Ground-state conditions on ⟨X⟩ for the mixed-field Ising antiferromagnet on the triangular lattice, g = 6, h = 2.5

Spins 1/2 with Pauli matrices X, Y, Z sit on the infinite triangular lattice. Its 2D cell has one site (A), and A(1,0) is A shifted by (1,0) cells. Each cell's three bonds are equivalent, with J = 1: A–A(1,0), A–A(0,1), A–A(1,−1).
H = Σ J ZᵢZⱼ − h Σ Xᵢ − g Σ Zᵢ counts each bond once, with g = 6 and h = 2.5. Bound x, the mean of ⟨X⟩ over the sites, from both sides, for every periodic state that has the least energy per site, e.

Bounds and ranges are rounded outwards (lower ends down, upper ends up). Widths and percentages come from the printed numbers.

Let z be the mean of ⟨ZZ⟩ over the bonds, x that of ⟨X⟩ over the sites and m that of ⟨Z⟩ over the sites. Then e = 3z − 2.5 x − 6m. A ground state is stationary, ⟨[H, O]⟩ = 0 for any local O. It is also stable, ⟨P†[H, P]⟩ ≥ 0, as no local operator P can lower its energy (Bratteli–Kishimoto–Robinson). Both conditions are linear in the state, so they survive averaging over symmetries.

Call A site 0 and its neighbours A(1,0), A(−1,0), A(0,1), A(0,−1), A(1,−1), A(−1,1) sites 1 to 6. Then
  [H, Z₀]/2i = 2.5 Y₀
  [H, Y₀]/2i = 6X₀ − 2.5 Z₀ − X₀Z₁ − X₀Z₂ − X₀Z₃ − X₀Z₄ − X₀Z₅ − X₀Z₆
For P = aZ₀ + ibY₀, stability reads a²(2.5 x) + 2ab(2.5) + b²(6m + 2.5 x − 6z) ≥ 0 for all real a and b. In particular a = ±b gives 5x + 6m − 6z + 5 ≥ 0 and 5x + 6m − 6z − 5 ≥ 0.
Stationarity of Y₀Z₁, with equivalent strings merged, is
  −x + 6⟨X₀Z₁⟩ + 2.5 ⟨Y₀Y₁⟩ − 2.5 z − ⟨X₀Z₁Z₂⟩ − 2⟨X₀Z₁Z₃⟩ − 2⟨X₀Z₁Z₄⟩ = 0.

Any state bounds e from above. These repeat a unit along the given cell vectors, perhaps with commuting or disjoint gates on top, so that interval arithmetic can evaluate them on the infinite lattice.
optimized unit | repeated by | e ≤
one unentangled spin | (1,0) (0,1) | −4.5323
one spin with 3 commuting gates exp(−iθSᶻSᶻ), one a bond, in local axes | (1,0) (0,1) | −4.5927
one 16-site cluster | (3,2) (2,−4) | −4.5799
one 16-site cluster joined by three 4-site gates | (3,2) (2,−4) | −4.5954

The matrix ⟨P†Q⟩ over any list of operators is positive semidefinite in every state. A ground state averaged over symmetries keeps its energy, so entries can be equated under translations and 12 point operations, and many vanish or coincide by spin symmetries and time reversal. Optimizing over the remaining entries, or moments, is a semidefinite program, whose dual certificate is verified in interval arithmetic. The list is centred on A, with 1 included, and reach is the sum of an operator's sites' distances from the centre, in bonds. This positivity uses X, Y, Z to reach 3 (111); H's own bond strings to reach 3 (30); other Pauli strings on bonds to reach 2 (96). Stability uses X, Y, Z to reach 2 (57); bond strings to reach 1 (54). The equations come from those short products O of two listed operators whose commutator needs no new moment. Each row minimizes and maximizes x, and also e where no trial energy is assumed.
row | constraints | moments | equations | x | width, of the possible 2 | e | seconds for x
1 | positivity, and e at most the unentangled state's | 405 | 0 | 0.663 to 0.843 | 9.0% | ≥ −4.6004 | 2
2 | positivity, and e at most the best trial state's | 405 | 0 | 0.738 to 0.787 | 2.5% | ≥ −4.6004 | 2
3 | positivity and stationarity, with no trial state | 405 | 18 | −0.276 to 0.765 | 52% | −4.6004 to 9.2592 | 1
4 | row 3, and stability for P on one site | 405 | 18 | 0.729 to 0.765 | 1.8% | −4.6004 to −4.5245 | 2
5 | row 3, and stability for sums of one-site operators | 420 | 24 | 0.758 to 0.765 | 0.35% | −4.6004 to −4.5900 | 2
6 | row 5, with bond strings in those sums | 807 | 89 | 0.762 to 0.765 | 0.15% | −4.6004 to −4.5983 | 3
7 | row 6 without stationarity | 807 | 0 | 0.761 to 0.765 | 0.20% | −4.6004 to −4.5974 | 4
8 | row 6, and e at most the best trial state's | 807 | 89 | 0.762 to 0.765 | 0.15% | ≥ −4.6004 | 4
9 | row 8 with longer lists | 1639 | 176 | 0.763 to 0.764 | 0.050% | ≥ −4.6001 | 22

A row inherits any bound of a row whose constraints it includes, where that is tighter than its own solve gave. Row 9 takes H's own bond strings to reach 4 (42); other Pauli strings on bonds to reach 3 (240) for positivity and X, Y, Z to reach 3 (111) for stability. The trial energy alone (row 2) leaves a window of 0.049, stability and stationarity alone (row 6) leave 0.003, and together (row 8) they leave 0.003. With no wavefunction at all, the conditions prove e ≤ −4.5983, which beats every trial state here.

The rows' certificates aren't printed. Row 9 gives the best lower bound on e, and row 6 the best upper one. So −4.6001 ≤ e ≤ −4.5983. Diagonalizing 16 sites with periods (4,−4) (2,2) gives an uncertified −4.6004, which the lower bound rules out for the infinite lattice.
The result is 0.763 ≤ x ≤ 0.764, from row 9. The unentangled state has 0.763, and the best trial state has 0.764. Row 8 also bounds other symmetry-averaged means:
mean | proved range
z | 0.332 to 0.337
m | 0.614 to 0.617
ZZ on A–A(1,1) (2 steps apart) | 0.387 to 0.394
ZZ on A–A(2,0) (2 steps apart) | 0.377 to 0.387
ZZ on A–A(2,1) (3 steps apart) | 0.370 to 0.384
ZZ on A–A(3,0) (3 steps apart) | 0.369 to 0.390

At other fields, row 6 needs no trial state to give:
h | x | e | width of e's range, relative to its lower end
1 | 0.624 to 0.636 | −3.5409 to −3.5328 | 0.23%
1.5 | 0.686 to 0.691 | −3.8715 to −3.8668 | 0.12%
2 | 0.729 to 0.733 | −4.2267 to −4.2236 | 0.073%
3 | 0.789 to 0.791 | −4.9888 to −4.9874 | 0.028%
3.5 | 0.811 to 0.812 | −5.3892 to −5.3881 | 0.020%
4.5 | 0.844 to 0.846 | −6.2182 to −6.2176 | 0.0096%